Sums of squares for a spin-½ chain with XIX, XXZ and ZZ terms

Each site n ∈ ℤ has a spin ½, with Pauli matrices Xₙ, Yₙ, Zₙ, and

H = Σₙ [−XₙXₙ₊₂ − XₙXₙ₊₁Zₙ₊₂ − 0.5 ZₙZₙ₊₁].

Bound the ground-state energy per site, e, by writing H as a constant plus squares.

Bounds are rounded outwards (lower ones down, upper ones up), but values after ≈ are rounded to the nearest. Gaps come from the printed numbers.

Term by term, e ≥ −2.5. Anticommuting terms do better, with a term shared among its translates where that helps: (−0.5X₁X₂Z₃ − 0.5Z₂Z₃ − X₃X₅ − 0.5X₃X₄Z₅)² = 1.75, so e ≥ −√1.75 ≥ −1.323.

A square A†A has a nonnegative mean, and a Pauli string's lies in [−1, 1]. Write ≃ for equality once summed over translates.
A = 8 − 3Z₂Z₃ − 6X₃X₅ − 3X₁X₂Z₃ − 3X₃X₄Z₅ has A†A = 127 − 48Z₂Z₃ − 96X₃X₅ − 48X₁X₂Z₃ − 48X₃X₄Z₅ ≃ 127 − 48Z₁Z₂ − 96X₁X₃ − 96X₁X₂Z₃.
The summand of H is then ≃ (1/96) A†A − 127/96, so e ≥ −127/96 ≈ −1.3229. That does no better than the anticommuting sets.

Matrix-product states of bond dimension χ give e ≤ −1.265 (χ = 2) and −1.271 (χ = 4 to 32). The best product state found has −1.2581, which puts the correlation energy at about 0.0129. Gaps to −1.271 below are fractions of that.

A semidefinite program finds the best squares built from all strings, of limited length, in a window of sites, with leftover terms of H bounded by their size:

most factors | most sites spanned | window | strings | e ≥ | gap | time
1 | 1 | 4 | 13 | −2.5 | 95× | 0.02 s
1 | 1 | 12 | 37 | −2.5 | 95× | 0.02 s
2 | 2 | 4 | 40 | −1.50001 | 18× | 0.03 s
2 | 2 | 10 | 112 | −1.446 | 14× | 0.08 s
2 | 3 | 6 | 100 | −1.350 | 612% | 0.06 s
3 | 3 | 4 | 112 | −1.50001 | 18× | 0.05 s
3 | 3 | 6 | 208 | −1.294 | 178% | 0.2 s
2 | 3 | 10 | 184 | −1.342 | 550% | 0.2 s
3 | 3 | 8 | 304 | −1.288 | 132% | 0.8 s
3 | 3 | 12 | 496 | −1.285 | 109% | 6 s
3 | 4 | 6 | 397 | −1.289 | 140% | 0.9 s
4 | 4 | 6 | 640 | −1.288 | 132% | 3 s

So −1.285 ≤ e ≤ −1.271. The lower bound comes from the row (3, 3, 12), by a separate certificate that is not printed.

uncertified mean | best row's optimum | trial state
XₙXₙ₊₂ | 0.760 | 0.787
XₙXₙ₊₁Zₙ₊₂ | 0.397 | 0.371
ZₙZₙ₊₁ | 0.253 | 0.226